Torsional levels of 1,2-difluorodisilane

Let φ be the F–Si–Si–F dihedral angle of 1,2-difluorodisilane (SMILES F[SiH2][SiH2]F). In cm⁻¹, on 2π-periodic functions,

H = −(d/dφ)F(d/dφ) + V, F = 1.08 + 0.11 cos φ,
V = 163 + 88 cos φ + 70 cos 2φ + 149 cos 3φ + 4 cos 4φ.

V was fitted to MP2/def2-TZVP energies along a relaxed scan (rms error 1 cm⁻¹), and F to the inverse reduced moment of inertia; the rounded numbers define H. Let E₀ < E₁ < … be the levels whose states are even in φ. Bound the ground level E₀ and the spacings above it, and find what they prove about the shape of 1,2-difluorodisilane. All claims are about this model, not about experiment.

Bounds, including derived ones, the tabulated min U and any figure marked "at least", are rounded outwards (lower ones down, upper ones up). Percentages come from the printed numbers.

Between 0° and 180°, V peaks at 0° (474.0) and 122° (231.4). The well at 67° has V = 9.504 and V″ = 1409.44, so its harmonic quantum is √(2·1.12258·1409.44) = 56.253 and its harmonic ground level 37.631. The well at 180° has V = 0.000 and V″ = 1085.00, so its harmonic quantum is √(2·0.970000·1085.00) = 45.879 and its harmonic ground level 22.940.

For any S(φ), Barta's inequality with exp S gives E₀ ≥ min U, where U = V − (FS′)′ − FS′². A cosine series S makes U a polynomial in cos φ, whose minimum is checked by Sturm's theorem.

S = −2.5 cos φ gives U ≈ 159.6 + 85.1 cos φ + 73.1 cos 2φ + 149.2 cos 3φ + 4.0 cos 4φ, with the minima 2.7 at 67° and 2.4 at 180°.

S = −1.7 cos φ + cos 2φ gives a U with the minima 5.6 at 67° and 5.5 at 180°.

S = −3.9 cos φ + 0.73 cos 2φ − 1.77 cos 3φ gives a U with the minima 21.768 at 68° and 21.706 at 171°.

cosines in S | best min U found | distance to the upper bound 22.404431, relative to the zero-point energy 22.4 | time
1 | 2.4 | 89% | 80 ms
2 | 5.5 | 75% | 80 ms
3 | 21.70 | 3.1% | 100 ms
4 | 22.386 | 0.082% | 200 ms
6 | 22.40350 | 0.0042% | 600 ms

Excited levels need another argument. Keep cos mφ for m ≤ M. Within the omitted waves H ≥ 0.97m², and only the first 4 of them couple back, so a finite matrix bounds every level from below. That floor passes E₁ only from m ≈ √(36.93/0.97) = 6.2. The upper ends are Ritz values, and the results after this table use M = 28. Rows that would repeat the one above are left out.

M | E₀ | E₁ | time
4 | [−39, 40] | [−7, 72] | 7 ms
8 | [13, 25] | [26, 39] | 9 ms
12 | [22.33, 22.47] | [36.59, 37.08] | 10 ms
16 | [22.4039, 22.4053] | [36.9253, 36.9268] | 20 ms
20 | [22.404428, 22.404435] | [36.925898, 36.925920] | 20 ms
24 | [22.404430, 22.404431] | [36.925907, 36.925908] | 30 ms

In this table Barta's bound with 4 cosines is passed at M = 16. The lowest harmonic level, 22.940, is too high by at least 0.53.

With E₁ in [36.925907, 36.925908], the spacing E₁ − E₀ is 14.521 to 14.522. The same truncation works in the other sector, where the bounds are subtracted before rounding. Among sin mφ, the lowest level is 14.521 to 14.522 above E₀. E₀ is about 209.0 below the lowest peak, at 122°.

Which levels belong to the well at 67°? A Ritz vector's residual, over the certified distance to the neighbouring levels, bounds the error in any probability (Davis–Kahan), here by 2×10⁻⁵. The weights from 0° to 122°, with its symmetric images, are:

level | energy | weight
E₀ | [22.404430, 22.404431] | ≤ 0.001
E₁ | [36.925907, 36.925908] | ≥ 0.999

So E₁ is the first of these levels to lie mostly in that range, and it is below the well's rim, 231.4. That conformer of 1,2-difluorodisilane is 14.521 to 14.522 cm⁻¹ above the ground level. Against the well at 180°, the minima alone would say 9.50, and the harmonic levels 14.69.

Gaps and ratios use the printed bounds unless stated. Intermediate decimals and uncertified values are each rounded from full precision.